Local energies for Rydberg atoms with blockade on a strip of four triangles

The bonds ⟨ij⟩ are 1–2, 1–3, 2–3, 2–4, 3–4, 3–5, 4–5, 4–6, 5–6. Each atom is 0 or 1 (excited, at energy δ), and bonded atoms are never both excited. Each allowed flip has amplitude −g. Enclose the lowest eigenvalue E₀ for
  (a) g = 2 on sites 3, 4 and 3 elsewhere; δ = −2 on sites 2, 5 and −1 elsewhere
  (b) g = 3 on sites 2, 5 and 1 elsewhere; δ = 4
  (c) g = 1; δ = −3

Bounds are rounded outwards (lower ones down, upper ones up). Percentages come from the rounded numbers as printed.

(a) No off-diagonal element is positive, so by Perron–Frobenius some ground state is nonnegative and has every symmetry. Up to the site permutation (1 6)(2 5)(3 4), the amplitudes (with their weights) are ψ₁ on 000000 (1), ψ₂ on 100000 (2), ψ₃ on 010000 (2), ψ₄ on 001000 (2), ψ₅ on 100100 (2), ψ₆ on 100010 (2), ψ₇ on 100001 (1), ψ₈ on 010010 (1). The weight w counts the configurations that share an amplitude. H is symmetric for the squared norm Σ wψ², and ⟨H⟩ = Σ wψ(Hψ)/Σ wψ². On the amplitudes, H acts as
  (Hψ)₁ = −6ψ₂ − 6ψ₃ − 4ψ₄
  (Hψ)₂ = −3ψ₁ − ψ₂ − 2ψ₅ − 3ψ₆ − 3ψ₇
  (Hψ)₃ = −3ψ₁ − 2ψ₃ − 3ψ₆ − 3ψ₈
  (Hψ)₄ = −2ψ₁ − ψ₄ − 3ψ₅
  (Hψ)₅ = −2ψ₂ − 3ψ₄ − 2ψ₅
  (Hψ)₆ = −3ψ₂ − 3ψ₃ − 3ψ₆
  (Hψ)₇ = −6ψ₂ − 2ψ₇
  (Hψ)₈ = −6ψ₃ − 4ψ₈
The row sums are −16, −12, −11, −6, −7, −9, −8, −10, so E₀ ≥ −16 (Gershgorin).

For any positive ψ, the lowest level is a weighted average of the entry-by-entry ratios Hψ/ψ, as the overlap of ψ with that nonnegative ground state shows. So the least ratio is a lower bound (Barta), while ⟨H⟩ is an upper bound. ψ = (5, 4, 4, 2, 2, 3, 3, 4) gives Hψ = (−56, −41, −44, −18, −18, −33, −30, −40), with ratios −11.2, −10.25, −11, −9, −9, −11, −10, −10. The least gives E₀ ≥ −56/5 = −11.2, and ⟨H⟩ = (−280 − 328 − 352 − 72 − 72 − 198 − 90 − 160)/(25 + 32 + 32 + 8 + 8 + 18 + 9 + 16) = −388/37 ≤ −10.4864.

ψ = (18, 13, 15, 6, 6, 11, 9, 14) gives Hψ = (−192, −139, −159, −60, −56, −117, −96, −146), with ratios of about −10.67, −10.69, −10.6, −10, −9.33, −10.64, −10.67, −10.43. The least gives E₀ ≥ −139/13 ≥ −10.6924, and ⟨H⟩ = (−3456 − 3614 − 4770 − 720 − 672 − 2574 − 864 − 2044)/(324 + 338 + 450 + 72 + 72 + 242 + 81 + 196) ≤ −10.5430.

Hence −10.6924 ≤ E₀ ≤ −10.5430, a gap of 2.3% of the trial energy's depth below the best unsymmetrized configuration (at −4). Numerically (uncertified) E₀ ≈ −10.5553, so the lower bound has 92% of the slack.

(b) Now
  (Hψ)₁ = −2ψ₂ − 6ψ₃ − 2ψ₄
  (Hψ)₂ = −ψ₁ + 4ψ₂ − ψ₅ − 3ψ₆ − ψ₇
  (Hψ)₃ = −3ψ₁ + 4ψ₃ − ψ₆ − 3ψ₈
  (Hψ)₄ = −ψ₁ + 4ψ₄ − ψ₅
  (Hψ)₅ = −ψ₂ − ψ₄ + 8ψ₅
  (Hψ)₆ = −3ψ₂ − ψ₃ + 8ψ₆
  (Hψ)₇ = −2ψ₂ + 8ψ₇
  (Hψ)₈ = −6ψ₃ + 8ψ₈
The row sums are −10, −2, −3, 2, 6, 4, 6, 2, so E₀ ≥ −10.

ψ = (6, 2, 3, 1, 1, 1, 1, 2) gives Hψ = (−24, −3, −13, −3, 5, −1, 4, −2), with ratios of about −4, −1.5, −4.33, −3, 5, −1, 4, −1. The least gives E₀ ≥ −13/3 ≥ −4.3334, and ⟨H⟩ = (−144 − 12 − 78 − 6 + 10 − 2 + 4 − 4)/(36 + 8 + 18 + 2 + 2 + 2 + 1 + 4) = −232/73 ≤ −3.1780.

ψ = (18, 4, 9, 3, 1, 2, 1, 5) gives Hψ = (−68, −10, −35, −7, 1, −5, 0, −14), with ratios of about −3.78, −2.5, −3.89, −2.33, 1, −2.5, 0, −2.8. The least gives E₀ ≥ −35/9 ≥ −3.8889, and ⟨H⟩ = (−1224 − 80 − 630 − 42 + 2 − 20 − 70)/(324 + 32 + 162 + 18 + 2 + 8 + 1 + 25) = −516/143 ≤ −3.6083.

Hence −3.8889 ≤ E₀ ≤ −3.6083, a gap of 7.8% of the trial energy's depth below the best unsymmetrized configuration (at 0). Numerically E₀ ≈ −3.6488, so the lower bound has 86% of the slack.

(c) Now
  (Hψ)₁ = −2ψ₂ − 2ψ₃ − 2ψ₄
  (Hψ)₂ = −ψ₁ − 3ψ₂ − ψ₅ − ψ₆ − ψ₇
  (Hψ)₃ = −ψ₁ − 3ψ₃ − ψ₆ − ψ₈
  (Hψ)₄ = −ψ₁ − 3ψ₄ − ψ₅
  (Hψ)₅ = −ψ₂ − ψ₄ − 6ψ₅
  (Hψ)₆ = −ψ₂ − ψ₃ − 6ψ₆
  (Hψ)₇ = −2ψ₂ − 6ψ₇
  (Hψ)₈ = −2ψ₃ − 6ψ₈
The row sums are −6, −7, −6, −5, −8, −8, −8, −8, so E₀ ≥ −8.

ψ = (3, 4, 3, 2, 4, 5, 6, 4) gives Hψ = (−18, −30, −21, −13, −30, −37, −44, −30), with ratios of about −6, −7.5, −7, −6.5, −7.5, −7.4, −7.33, −7.5. The least gives E₀ ≥ −15/2 = −7.5, and ⟨H⟩ = (−54 − 240 − 126 − 52 − 240 − 370 − 264 − 120)/(9 + 32 + 18 + 8 + 32 + 50 + 36 + 16) = −1466/201 ≤ −7.2935.

ψ = (6, 11, 7, 4, 11, 13, 16, 11) gives Hψ = (−44, −79, −51, −29, −81, −96, −118, −80), with ratios of about −7.33, −7.18, −7.29, −7.25, −7.36, −7.38, −7.375, −7.27. The least gives E₀ ≥ −96/13 ≥ −7.3847, and ⟨H⟩ = (−264 − 1738 − 714 − 232 − 1782 − 2496 − 1888 − 880)/(36 + 242 + 98 + 32 + 242 + 338 + 256 + 121) = −9994/1365 ≤ −7.3216.

Hence −7.3847 ≤ E₀ ≤ −7.3216, a gap of 4.8% of the trial energy's depth below the best unsymmetrized configuration (at −6). Numerically E₀ ≈ −7.3231, so the lower bound has 98% of the slack.